The ⁶X terms of h¹³ with a reversed quadrupole force: a test of Hund's first rule by pair counting

13 electrons occupy the 22 states of one l = 5 shell, without spin–orbit coupling. With n_λ the number of pairs of orbital angular momentum λ,
H = 100 n₀ − 84 n₁ − 49 n₂ − 72 n₃ − 14 n₄ − 6 n₅ + 49 n₆ + 41 n₇ + 59 n₈ − 18 n₉ − 39 n₁₀,
scaled and rounded from Coulomb repulsion on a sphere's surface, with the monopole part dropped and the quadrupole part reversed. Bound E, the lowest of the ten ⁶X terms, and compare it with the term that Hund's rules pick.

Bounds are rounded outwards (lower ones down, upper ones up), the certificate's collected terms down, and the distance to Hund's term up. Gaps and percentages come from the printed numbers.

Hund's term ¹⁰M occurs once and contains the determinant with m = 5, …, −5 up and m = 5, 4 down. That has n₀ = 2/11, n₁ = 39/11, n₂ = 10/11, n₃ = 91/11, n₄ = 18/11, n₅ = 13, n₆ = 26/11, n₇ = 195/11, n₈ = 34/11, n₉ = 258/11 and n₁₀ = 42/11, so E(¹⁰M) ≈ −566.82.

Minimizing ⟨H⟩ over mean n_λ ≥ 0, under conditions that every state obeys, bounds E from below. Of the 78 pairs, spin 5/2 makes Y = n₁ + n₃ + n₅ + n₇ + n₉ = S(S + 1)/2 + 3·13·11/8 = 58 triplets. L = 18 fixes X = 2 n₁ + 6 n₂ + 12 n₃ + 20 n₄ + 30 n₅ + 42 n₆ + 56 n₇ + 72 n₈ + 90 n₉ + 110 n₁₀ at 342 + 13·11·30 = 4632. So E ≥ −3915.0, at n₁ = 697/22, n₉ = 579/22 and n₁₀ = 20. The squares of the charge and spin multipoles of rank k ≤ 10 can't be negative: G_k = 13 + 2 Σ R_k n_λ ≥ 0 and G′_k = 39 + 2 (Σ_(λ odd) − 3 Σ_(λ even)) R_k n_λ ≥ 0, with the 6j symbol R_k = 11(−1)^λ{5 5 λ; 5 5 k}. The nine holes form pairs too. In a channel of w = 2λ + 1 (singlet) or 3(2λ + 1) (triplet) states, reordering the operators counts h_λ = n_λ + w(1 − 2·13/22) ≥ 0 of them, so n₀ ≥ 2/11, n₁ ≥ 18/11, n₂ ≥ 10/11, n₃ ≥ 42/11, n₄ ≥ 18/11, n₅ ≥ 6, n₆ ≥ 26/11, n₇ ≥ 90/11, n₈ ≥ 34/11, n₉ ≥ 114/11 and n₁₀ ≥ 42/11. With v particles unpaired (the seniority), the quasi-spin Casimir gives n₀ = (13 − v)(11 − v)/44. The levels divide into 2 with v = 7 and 8 with v = 9, so n₀ ≤ 6/11.

Each step imposes the violated condition that raises the bound most. Only the closest runners-up are named, and bounds come from the unrounded minima.
1. Imposing n₇ ≥ 90/11 gives E ≥ −3223.7, at n₁ ≈ 28.52, n₇ = 90/11, n₉ ≈ 21.30 and n₁₀ = 20. In its place, G′₃ (which was −76) would give −3330.3, G₁₀ (which was −40) would give −3431.8 and G′₁ (which was −96) would give −3444.6.
2. G′₃ = 39 + (2730 n₀ − 728 n₁ + 1232 n₂ − 43 n₃ − 805 n₄ + 420 n₅ − 1036 n₆ + 56 n₇ + 924 n₈ − 420 n₉ − 900 n₁₀)/455 is −64.8 there. Imposing G′₃ ≥ 0 gives E ≥ −2752.0, at n₂ ≈ 5.27, n₃ ≈ 25.15, n₇ = 90/11, n₉ ≈ 24.67 and n₁₀ ≈ 14.73. In its place, G′₁ (which was −96) would give −2753.2, G₁₀ (which was −35) would give −2826.4 and n₈ ≥ 34/11 would give −2832.7.
3. G₆ = 13 + (13260 n₀ + 3978 n₁ − 5066 n₂ − 5032 n₃ + 2040 n₄ + 5015 n₅ − 1271 n₆ − 4878 n₇ + 4614 n₈ − 1665 n₉ + 225 n₁₀)/6630 is −21.8 there. Imposing G₆ ≥ 0 gives E ≥ −2374.4, at n₁ ≈ 14.25, n₂ ≈ 11.15, n₅ ≈ 1.60, n₇ = 90/11, n₉ ≈ 33.96 and n₁₀ ≈ 8.85. In its place, n₆ ≥ 26/11 would give −2391.0.
4. Imposing n₆ ≥ 26/11 gives E ≥ −2006.6, at n₁ ≈ 12.24, n₂ ≈ 10.37, n₅ ≈ 3.22, n₆ = 26/11, n₇ = 90/11, n₉ ≈ 34.36 and n₁₀ ≈ 7.27. In its place, G′₂ (which was −30) would give −2221.3.
5. Imposing n₄ ≥ 18/11 gives E ≥ −1861.7, at n₁ ≈ 10.81, n₂ ≈ 9.93, n₄ = 18/11, n₅ ≈ 3.63, n₆ = 26/11, n₇ = 90/11, n₉ ≈ 35.38 and n₁₀ ≈ 6.07. In its place, n₈ ≥ 34/11 would give −1896.1.
6. Imposing n₈ ≥ 34/11 gives E ≥ −1754.9, at n₁ ≈ 12.30, n₂ ≈ 8.71, n₃ ≈ 1.23, n₄ = 18/11, n₆ = 26/11, n₇ = 90/11, n₈ = 34/11, n₉ ≈ 36.29 and n₁₀ ≈ 4.20. In its place, G′₂ (which was −18) would give −1786.3.
7. G₃ = 13 − (2730 n₀ + 2184 n₁ + 1232 n₂ + 129 n₃ − 805 n₄ − 1260 n₅ − 1036 n₆ − 168 n₇ + 924 n₈ + 1260 n₉ − 900 n₁₀)/1365 is −43.7 there. Imposing G₃ ≥ 0 gives E ≥ −1680.4, at n₁ ≈ 3.23, n₂ ≈ 1.71, n₃ ≈ 14.15, n₄ = 18/11, n₅ ≈ 8.63, n₆ = 26/11, n₇ = 90/11, n₈ = 34/11, n₉ ≈ 23.80 and n₁₀ ≈ 11.19. In its place, n₅ ≥ 6 would give −1703.1.
8. G₄ = 13 + (234 n₀ + 156 n₁ + 36 n₂ − 69 n₃ − 107 n₄ − 60 n₅ + 36 n₆ + 96 n₇ + 36 n₈ − 108 n₉ + 36 n₁₀)/117 is −6.57 there. Imposing G₄ ≥ 0 gives E ≥ −1471.4, at n₁ ≈ 6.38, n₂ ≈ 1.71, n₃ ≈ 7.36, n₄ = 18/11, n₅ ≈ 12.84, n₆ = 26/11, n₇ = 90/11, n₈ = 34/11, n₉ ≈ 23.24 and n₁₀ ≈ 11.19. In its place, G′₁ (which was −15) would give −1563.7.
9. G′₁ = 39 + (90 n₀ − 29 n₁ + 81 n₂ − 24 n₃ + 60 n₄ − 15 n₅ + 27 n₆ − 2 n₇ − 18 n₈ + 15 n₉ − 75 n₁₀)/15 is −15.4 there. Imposing G′₁ ≥ 0 gives E ≥ −1267.3, at n₁ ≈ 6.44, n₂ ≈ 2.83, n₃ ≈ 3.87, n₄ = 18/11, n₅ ≈ 15.37, n₆ = 26/11, n₇ = 90/11, n₈ = 34/11, n₉ ≈ 24.14 and n₁₀ ≈ 10.08. In its place, G₁₀ (which was −1.5) would give −1434.2.
10. Imposing n₀ ≥ 2/11 gives E ≥ −1242.5, at n₀ = 2/11, n₁ ≈ 6.28, n₂ ≈ 2.64, n₃ ≈ 4.10, n₄ = 18/11, n₅ ≈ 15.31, n₆ = 26/11, n₇ = 90/11, n₈ = 34/11, n₉ ≈ 24.14 and n₁₀ ≈ 10.09. In its place, G₅ (which was −6.0) would give −1259.1.
11. G₅ = 13 − (156 n₀ + 78 n₁ − 22 n₂ − 72 n₃ − 40 n₄ + 33 n₅ + 59 n₆ − 6 n₇ − 66 n₈ + 45 n₉ − 9 n₁₀)/78 is −6.06 there. Imposing G₅ ≥ 0 gives E ≥ −1234.3, at n₀ = 2/11, n₁ ≈ 4.846, n₂ ≈ 2.635, n₃ ≈ 7.180, n₄ = 18/11, n₅ ≈ 12.276, n₆ = 26/11, n₇ ≈ 10.158, n₈ = 34/11, n₉ ≈ 23.539 and n₁₀ ≈ 10.092. In its place, G₈ (which was −2.3) would give −1238.4.
12. G′₂ = 39 − (1170 n₀ − 351 n₁ + 831 n₂ − 176 n₃ + 180 n₄ + 55 n₅ − 447 n₆ + 198 n₇ − 522 n₈ + 45 n₉ + 675 n₁₀)/195 is −0.078 there. Imposing G′₂ ≥ 0 gives E ≥ −1233.8, at n₀ = 2/11, n₁ ≈ 4.86, n₂ ≈ 2.62, n₃ ≈ 7.18, n₄ ≈ 1.66, n₅ ≈ 12.26, n₆ = 26/11, n₇ ≈ 10.16, n₈ = 34/11, n₉ ≈ 23.54 and n₁₀ ≈ 10.09.
Now all 31 hold. For a certificate, subtract the conditions with rounded multipliers, collect terms, and give all 78 pairs the lowest coefficient:
H ≥ H − 8.064 h₆ − 97.337 h₈ − 45.909 G₃ − 36.697 G₄ − 15.745 G′₁ − 148.64 h₀ − 2.1435 G₅ − 5.9134 G′₂ − 45.505 (Y − 58) − 0.93912 (X − 4632)
≥ 5389.818 − 84.919 n₀ − 84.919 n₁ − 84.918 n₂ − 84.918 n₃ − 84.918 n₄ − 84.918 n₅ − 84.918 n₆ − 84.918 n₇ − 84.918 n₈ − 84.918 n₉ − 84.918 n₁₀
≥ 5389.818 − 78·84.919 ≥ −1233.9. The unrounded certificate, which isn't printed, proves the stronger −1233.8.

The best ⁶X vector in 27 determinants, with n_λ ≈ 0.25, 2.99, 1.59, 7.08, 2.37, 10.62, 3.38, 15.03, 4.97, 22.29, 7.44, gives E ≤ −526.1. Its excess of 707.8 over −1233.9 comes from the certificate's terms (multiplier times value in the unrounded state), led by 15.745·14.0 for G′₁ (31%), 97.337·1.88 for h₈ (26%), 36.697·2.80 for G₄ (15%), 45.909·2.20 for G₃ (14%) and 5.9134·12.2 for G′₂ (10%). The linear program (10 ms) leaves a gap of 1735% of 40.8, that vector's distance to ¹⁰M. For O cubic in the fermion operators, O†O + OO† ≥ 0 has no three-body part. These T1 and T2 conditions (0.2 s) raise the bound to −750.5 (gap 550%).
So −183.7 ≤ E − E(¹⁰M) ≤ 40.8, with the lower bound from the run with T1 and T2, whose own certificate isn't printed. That leaves their order unproved.

Lower and upper bounds on the lowest term of each of these types, measured from ¹⁰M:
term | how many | linear program | + T1, T2 | at most
⁶T | 34 | −779.1 | −329.8 | −86.2
⁶U | 29 | −753.7 | −296.8 | −75.6
⁶V | 20 | −726.7 | −261.4 | −18.6
⁶W | 16 | −697.9 | −223.8 | −12.5
⁶X | 10 | −667.0 | −183.7 | 40.8
⁶Y | 8 | −631.3 | −141.3 | 63.5
⁶Z | 4 | −593.8 | −96.5 | 148.0
⁶(L = 21) | 3 | −554.3 | −49.2 | 152.8
⁶(L = 22) | 1 | −513.0 | 0.6 | 221.3